The 4fφ level of OH⁸⁺ at R = 5 bohr

An electron in ℝ³ has H = −½Δ − 8/r_A − 1/r_B in atomic units, with A and B fixed 5 apart. In ξ = (r_A+r_B)/5 and η = (r_B−r_A)/5, 4fφ has axial angular momentum m = 3, no node in ξ and no node in η. We enclose the 4fφ eigenvalue E.

Bounds are rounded outwards (lower ones down, upper ones up). Gaps and percentages come from the printed numbers, unless stated otherwise.

At R = 0 the level is the 4f state of charge 9, at −81/32. At large R, 4fφ becomes A's n = 4 parabolic state with n₁ = 0, n₂ = 0, at −2. The multipole series −2 − 1/R + 15/(8R³) estimates −2.1850, without proof.

With E = −(2/25)p², 2r_Ar_B(H−E) splits into
X = −∂(ξ²−1)∂ + 9/(ξ²−1) + p²(ξ²−1) − 45ξ on ξ > 1 and Y = −∂(1−η²)∂ + 9/(1−η²) + p²(1−η²) − 35η on |η| < 1.
Let α be X's lowest eigenvalue, and β Y's lowest. Both grow with p, and they cancel at the p of 4fφ. So any p and λ with α ≥ λ ≥ −β prove E ≥ −(2/25)p², and the reverse inequalities prove the reverse.

For a lower bound take p = 5.25 and λ = −16.5, and put ν = 45/2p = 30/7 and x = 10.5(ξ−1). Expand in Laguerre functions, f = x^(3/2) e^(−x/2) Σ cₖLₖ⁽³⁾(x), whose squared norms go as the binomials C(k+3,3). X is the diagonal 21(k+2) − ν(ν−1) − 45, plus D†D with D = x d/dx + x/2 − 23/7, minus 47.25/(x+21). D†D is a sum of squares that link neighbouring k. The last term is −9/4 plus more squares, since f²x/(x+21) is the minimum of (f−d)² + xd²/21 over a second series d with coefficients dₖ. Dropping the squares that reach k ≥ 2 can only lower X + 16.5. It leaves a diagonal tail ≥ 39.1 and this form, exact in the proof and rounded here:
−2.832c₀² + 72.67c₁² + (1.786c₀ + 4c₁)² + 2.25(c₀ − d₀)² + 9(c₁ − d₁)² + 0.4286(d₀ − d₁)².
Gaussian elimination, here and below on the exact form, gives the pivots 2.68 (d₀), 0.717 (c₀), 9.18 (d₁), 23.3 (c₁). Each negative one counts an eigenvalue under λ, and with no negative pivot, α ≥ −16.5.

On series Σ (2l+1)uₗPₗ⁽³⁾(η) of associated Legendre functions, Y − 16.5 has the form Σ C(l+3,6)[(2l+1)(l²+l−51.5)uₗ² + 35(l+4)(uₗ−uₗ₊₁)² + 27.5625(l+4)(l+5)(uₗ−uₗ₊₂)²/(2l+3)]. Dropping the squares that reach l ≥ 11 leaves a tail ≥ 80.5 and this symmetric 8×8 band matrix:
l | diagonal | to l+1 | to l+2 | pivot
3 | 140 | −245 | −171.5 | 140
4 | 1483 | −1960 | −1263 | 1055
5 | 9672 | −8820 | −5343 | 4619
6 | 46087 | −29400 | −16979 | 15810
7 | 174711 | −80850 | −44943 | 53019
8 | 557427 | −194040 | −104552 | 236211
9 | 1.335×10⁶ | −420420 | – | 912435
10 | 2.633×10⁶ | – | – | 2.25×10⁶
With no negative pivot, β ≥ 16.5 and E ≥ −(2/25)(5.25)² ≥ −2.205.

For an upper bound keep every square, but set the coefficients with k ≥ 2 or l ≥ 11 to zero, which can only raise α and β. At p = 5.21, λ = −16.5 and ν = 2250/521, X + 16.5 gives
−3.402c₀² + 69.75c₁² + (1.819c₀ + 4c₁)² + 4(0.8186c₁)² + 2.25(c₀ − d₀)² + 9(c₁ − d₁)² + 0.4319(d₀ − d₁)² + 2.159d₁²,
which is about −11 at (d₀, c₀, d₁, c₁) = (7, 9, 0, −1), so α < −16.5. Y − 16.5 gives Σ C(l+3,6)[(2l+1)(l²+l−51.5)uₗ² + 35(l+4)(uₗ−uₗ₊₁)² + 27.1441(l+4)(l+5)(uₗ−uₗ₊₂)²/(2l+3)], which is about −1.2×10⁶ at (u₃, u₄, u₅, u₆, u₇, u₈, u₉, u₁₀) = (1000, 447, 172, 58, 18, 5, 1, 0). So β < 16.5 and E < −2.171.

Keeping N Laguerre and L Legendre terms, and tuning p, gives these bounds on E. The spreads are the distances between the two bounds on α, and on β, at the true p.
N | L | α spread | β spread | lower | upper | gap/(−E) | time
0 | 0 | – | – | −6.81 | none | – | 5 ms
2 | 2 | 0.02 | 42 | −5.69 | −1.80 | 178% | 7 ms
2 | 4 | 0.02 | 16 | −3.45 | −2.12 | 61% | 7 ms
2 | 6 | 0.02 | 1 | −2.246 | −2.184 | 2.8% | 7 ms
2 | 8 | 0.02 | 0.02 | −2.1886 | −2.1869 | 0.078% | 6 ms
3 | 10 | 3×10⁻⁶ | 0.0001 | −2.1871705 | −2.1871655 | 0.00023% | 7 ms
3 | 12 | 3×10⁻⁶ | 3×10⁻⁷ | −2.18716589 | −2.18716575 | 6.4×10⁻⁶% | 8 ms
The first row, with no squares, solves 8p + 22.5/p − 506.25/p² = 70.25. With long cuts but one whole group of squares omitted, the bound is −3.65 without p²(1−η²) (67% too low), −2.94 without 35(1−η) (34% too low), −2.31 without D†D (5.6% too low) and −2.207 without the differences of the dₖ (0.91% too low). The estimate −2.1850 was 0.099% too high.

Uncertified, the eigenfunctions of X and Y for 4fφ have ⟨ξ⟩ = 1.444, ⟨ξ²⟩ = 2.133, ⟨η⟩ = 0.658 and ⟨η²⟩ = 0.461. So ⟨1/r_A⟩ = (2/5)(1.444 + 0.658)/(2.133 − 0.461) = 0.503, ⟨1/r_B⟩ = (2/5)(1.444 − 0.658)/(2.133 − 0.461) = 0.188. Their unrounded values give ⟨−½Δ⟩ = 2.02 and, by the virial theorem, dE/dR = 0.033.

Changing B's charge at R = 5, cuts that reach a gap of 0.01% before rounding give:
Z_B | p | N | L | E
0 | 5.0 | 3 | 9 | [−2.0001, −1.9999]
0.25 | 5.1 | 3 | 9 | [−2.0467, −2.0466]
0.5 | 5.1 | 3 | 9 | [−2.0935, −2.0933]
0.75 | 5.2 | 3 | 9 | [−2.1403, −2.1402]
1 | 5.2 | 3 | 9 | [−2.1873, −2.1871]
1.25 | 5.3 | 3 | 9 | [−2.2344, −2.2342]
1.5 | 5.3 | 3 | 9 | [−2.2815, −2.2814]
The lowest m = 3 level is concave in Z_B, with slope −⟨1/r_B⟩, so the chords beside 1 prove 0.187 ≤ ⟨1/r_B⟩ ≤ 0.190.